Two-electron density-matrix bounds for nitric oxide (NO), (7e, 6o)

The bond length is set to 1.14 Å. H is the Coulomb Hamiltonian of 7 electrons in the 6 natural orbitals of a ²B₁ CASSCF/def2-TZVP solution, with 4 inner orbitals (4 a₁) kept full. This finite model is defined by its integrals in double precision, and its lower bounds say nothing about the continuum.

Orbitals (C2v labels; main atomic weights):
1 (b₁): π; O 2p 68%, N 2p 31%
2 (a₁): σ; O 2p 54%, N 2p 40%
3 (b₂): π; O 2p 63%, N 2p 36%
4 (b₁): π*; N 2p 68%, O 2p 31%
5 (b₂): π*; N 2p 61%, O 2p 35%
6 (a₁): σ*; N 2p 37%, O 2p 27%, N 2s 15%

The determinant Φ with occupations |222100⟩ and unpaired spins up lies at −129.2927 hartree. E is H's lowest doublet eigenvalue, in millihartree (mEh) from there, and −E will be called the correlation energy. How closely does each positivity condition bound E, and what does it forbid?

Energy bounds are rounded outwards (lower ones down, upper ones up). The gaps and percentages that follow come from the printed numbers, and are rounded down where marked ≥.

⟨H⟩ is linear in the one- and two-electron density matrices (the moments), so its minimum under conditions that every state obeys is a lower bound, here certified in interval arithmetic. The minimizing moments are called the optimum. With annihilators a, occupations n = a†a and their total N, ⟨B†B⟩ ≥ 0 for any linear combination B of monomials aa (D), a†a† (Q) or a†a (G). For aaa (T1) or a†aa (T2), the three-electron terms cancel in ⟨B†B + BB†⟩ ≥ 0. With S_z = S = 1/2, the sum rules are ⟨X(N↑ − 4)⟩ = ⟨X(N↓ − 3)⟩ = ⟨XS₊⟩ = 0 for X = 1 or a†a. They fix 6 ↑↑, 12 ↑↓ and 3 ↓↓ electron pairs, and 1, 6 and 3 hole pairs. The 276 distinct moments fill blocks of these sizes.
operators | A₁ | A₂ | B₁ | B₂
D, Q, ΔS_z = 0 | 12 | 8 | 8 | 8
D, Q, ΔS_z = ±1 | 3 | 4 | 4 | 4
G, ΔS_z = 0 | 24 | 16 | 16 | 16
G, ΔS_z = ±1 | 12 | 8 | 8 | 8
T1, ΔS_z = ±1/2 | 22 | 24 | 22 | 22
T1, ΔS_z = ±3/2 | 4 | 8 | 4 | 4
T2, ΔS_z = ±1/2 | 78 | 72 | 78 | 78
T2, ΔS_z = ±3/2 | 22 | 24 | 22 | 22

H couples Φ by V = 201 mEh to a function with occupations |220120⟩ that lies Δ = 994 above it, so those two alone reach about Δ/2 − √(V² + Δ²/4) = −39. Full CI (54 ²B₁ functions) gives a state Ψ with the leading weights |222100⟩ 0.944, |220120⟩ 0.020, |121210⟩ 0.015, |211111⟩ 0.0095, |112201⟩ 0.0044, |202102⟩ 0.0038 and occupations 1.978, 1.976, 1.931, 1.021, 0.070, 0.024. Ψ proves E ≤ −113.777 and is numerically exact, so a lower bound's gap to that is its own slack. Among cheaper upper bounds, CISD (23 functions) gives −107.9, CISDT (44 functions) gives −109.2 and CISDTQ (53 functions) gives −113.668, with excitations counted by orbital occupations.

In the ladder, Pauli caps each spin orbital at one electron. An eigenvalue is the least value of a condition's mean square over B with coefficients of norm 1, and the last column has those below −10⁻⁵ of the next two conditions, at each optimum.
conditions | E ≥ | gap | gap over −E | seconds | eigenvalues
D | −2332 | 2218.223 | 1950% | 0.05 | Q −1.9, G −7.1
D+Pauli | −2132 | 2018.223 | 1774% | 0.04 | Q −0.98, G −2.9
DQ | −538 | 424.223 | 373% | 0.06 | G −0.77, T1 −0.22
DG | −120.85 | 7.073 | 6.2% | 0.1 | Q −0.012, T1 −0.0097
DQG | −117.97 | 4.193 | 3.7% | 0.1 | T1 −0.0023, T2 −0.0035
DQG+T1 | −116.56 | 2.783 | 2.4% | 0.2 | T2 −0.0017
DQG+T2 | −114.096 | 0.319 | 0.28% | 1.0 | –
DQG+T1+T2 | −114.096 | 0.319 | 0.28% | 1.0 | –

D alone lets orbital 2 [σ] hold 2.98 electrons, and Pauli closes 9.0% of the D gap.

The D+Pauli optimum violates Q, for example on orbitals 2 [σ] and 3 [π]. Take B₁ = a†₃↑a†₃↓ and B₂ = a†₂↑a†₂↓.
rounded mean of | Ψ | D+Pauli
B₁†B₁ = (1−n₃↑)(1−n₃↓) = 1 − n₃↑ − n₃↓ + n₃↑n₃↓ | 0.022 | 0.751
B₂†B₂ = (1−n₂↑)(1−n₂↓) = 1 − n₂↑ − n₂↓ + n₂↑n₂↓ | 0.004 | 0.702
B₁†B₂ = a₃↓a₃↑a†₂↑a†₂↓ = a†₂↑a†₂↓a₃↓a₃↑ | 0.002 | −1.696
In the last column the cross term's size exceeds the Cauchy–Schwarz limit √(0.751×0.702) = 0.726. For B = B₁ + B₂, ⟨B†B⟩ = 0.751 + 0.702 − 2×1.696 = −1.939, against 0.030 in Ψ. In all, Q closes 79% of the D+Pauli gap. Imposing this 2×2 block alone gives E ≥ −2099, or 2.1% of the gain from Q. All of Q on these 2 orbitals gives E ≥ −2095, or 2.3% of that gain.

The DQ optimum violates G, for example on orbitals 2 [σ], 3 [π], 5 [π*] and 6 [σ*]. Take B₁ = a†₅↑a₃↑, B₂ = a†₃↓a₅↓ and B₃ = a†₂↓a₆↓.
rounded mean of | Ψ | DQ
B₁†B₁ = n₃↑(1−n₅↑) = n₃↑ − n₃↑n₅↑ | 0.962 | 0.895
B₂†B₂ = (1−n₃↓)n₅↓ = n₅↓ − n₃↓n₅↓ | 0.032 | 0.102
B₃†B₃ = (1−n₂↓)n₆↓ = n₆↓ − n₂↓n₆↓ | 0.011 | 0.101
B₁†B₂ = a†₃↑a₅↑a†₃↓a₅↓ = a†₃↑a†₃↓a₅↓a₅↑ | −0.141 | −0.303
B₁†B₃ = a†₃↑a₅↑a†₂↓a₆↓ = −a†₂↓a†₃↑a₆↓a₅↑ | 0.056 | 0.302
B₂†B₃ = a†₅↓a₃↓a†₂↓a₆↓ = −a†₂↓a†₅↓a₆↓a₃↓ | −0.014 | 0.000
For B = B₁ + 2B₂ − 2B₃, the last column gives ⟨B†B⟩ = 0.895 + 4×0.102 + 4×0.101 − 4×0.303 − 4×0.302 − 8×0.000 = −0.713, against 0.458 in Ψ. In all, G closes 99.0% of the DQ gap. Imposing this 3×3 block alone gives E ≥ −521, or 4.0% of the gain from G. All of G on these 4 orbitals gives E ≥ −368, or 40% of that gain.

The DG optimum violates Q, for example on orbitals 1 [π] and 4 [π*]. For B = a†₁↑a†₄↑, B†B = (1−n₁↑)(1−n₄↑) = 1 − n₁↑ − n₄↑ + n₁↑n₄↑ has the rounded mean 0.000 in Ψ, but −0.003 in that optimum. In all, Q closes 41% of the DG gap. Imposing this inequality alone gives E ≥ −120.76, or 3.1% of the gain from Q. All of Q on these 2 orbitals gives E ≥ −120.47, or 13% of that gain.

The DQG optimum violates T1, for example on orbitals 2 [σ], 3 [π] and 6 [σ*]. For B = a₆↑a₃↓a₂↑ (braces are anticommutators), {B†, B} = n₂↑n₃↓n₆↑ + (1−n₂↑)(1−n₃↓)(1−n₆↑) = 1 − n₂↑ − n₃↓ − n₆↑ + n₂↑n₃↓ + n₂↑n₆↑ + n₃↓n₆↑ has the mean 0.0009 in Ψ, but −0.0011 in that optimum. In all, T1 closes 34% of the DQG gap. Imposing this inequality alone gives E ≥ −117.95, or 1.4% of the gain from T1. All of T1 on these 3 orbitals gives E ≥ −117.85, or 8.5% of that gain.

The DQG optimum violates T2, for example on orbitals 2 [σ], 5 [π*] and 6 [σ*]. For B = a†₅↓a₆↑a₂↑, {B†, B} = n₂↑(1−n₅↓)n₆↑ + (1−n₂↑)n₅↓(1−n₆↑) = n₅↓ − n₂↑n₅↓ + n₂↑n₆↑ − n₅↓n₆↑ has the mean 0.0006 in Ψ, but −0.0012 in that optimum. In all, T2 closes 92% of the DQG gap. Imposing this inequality alone gives E ≥ −117.95, or 0.5% of the gain from T2. All of T2 on these 3 orbitals gives E ≥ −117.78, or 4.9% of that gain.

The DQG+T1 optimum violates T2, for example on orbitals 2 [σ], 5 [π*] and 6 [σ*]. Take B₁ = a†₂↓a₅↑a₂↑ and B₂ = a†₆↓a₆↑a₅↑.
rounded mean of | Ψ | DQG+T1
{B₁†, B₁} = n₂↑(1−n₂↓)n₅↑ + (1−n₂↑)n₂↓(1−n₅↑) = n₂↓ − n₂↑n₂↓ + n₂↑n₅↑ − n₂↓n₅↑ | 0.00908 | 0.00968
{B₂†, B₂} = n₅↑n₆↑(1−n₆↓) + (1−n₅↑)(1−n₆↑)n₆↓ | 0.00487 | 0.00494
{B₁†, B₂} = −[n₅↑ + (1−n₅↑)]a†₂↑a†₆↓a₆↑a₂↓ = −a†₂↑a†₆↓a₆↑a₂↓ | 0.00658 | 0.00702
In the last column the cross term's size exceeds the Cauchy–Schwarz limit √(0.00968×0.00494) = 0.00692. For B = 2B₁ − 3B₂, ⟨B†B + BB†⟩ = 4×0.00968 + 9×0.00494 − 12×0.00702 = −0.00106, against 0.00119 in Ψ. In all, T2 closes 89% of the DQG+T1 gap. Imposing this 2×2 block alone gains next to nothing. All of T2 on these 3 orbitals gives E ≥ −116.54, or 0.8% of the gain from T2.

The optima's moments, here and above, are uncertified. In this selection, n with no arrow counts both spins, and S is an orbital's spin.
rounded mean of | Ψ | DQG+T1+T2 | DQG+T1 | DQG | DQ
n₁ | 1.978 | 1.978 | 1.976 | 1.975 | 1.889
n₂ | 1.976 | 1.976 | 1.975 | 1.975 | 1.798
n₃ | 1.931 | 1.931 | 1.927 | 1.924 | 1.796
n₄ | 1.021 | 1.021 | 1.022 | 1.021 | 1.108
n₅ | 0.070 | 0.070 | 0.075 | 0.079 | 0.207
n₆ | 0.024 | 0.025 | 0.025 | 0.025 | 0.203
a†₅↑a†₅↓a₃↓a₃↑ | −0.141 | −0.141 | −0.147 | −0.152 | −0.303
a†₆↑a†₆↓a₂↓a₂↑ | −0.064 | −0.065 | −0.067 | −0.071 | −0.300
a†₅↑a†₅↓a₁↓a₁↑ | −0.017 | −0.017 | −0.016 | −0.020 | −0.014
S₃·S₅ | −0.017 | −0.017 | −0.017 | −0.016 | −0.002
S₂·S₆ | −0.010 | −0.010 | −0.011 | −0.010 | 0.000

So −114.096 ≤ E ≤ −113.777. CISD provably holds at least 107.9/117.97 ≥ 91.4% of the correlation energy by DQG, and 107.9/114.096 ≥ 94.5% by DQG+T1+T2.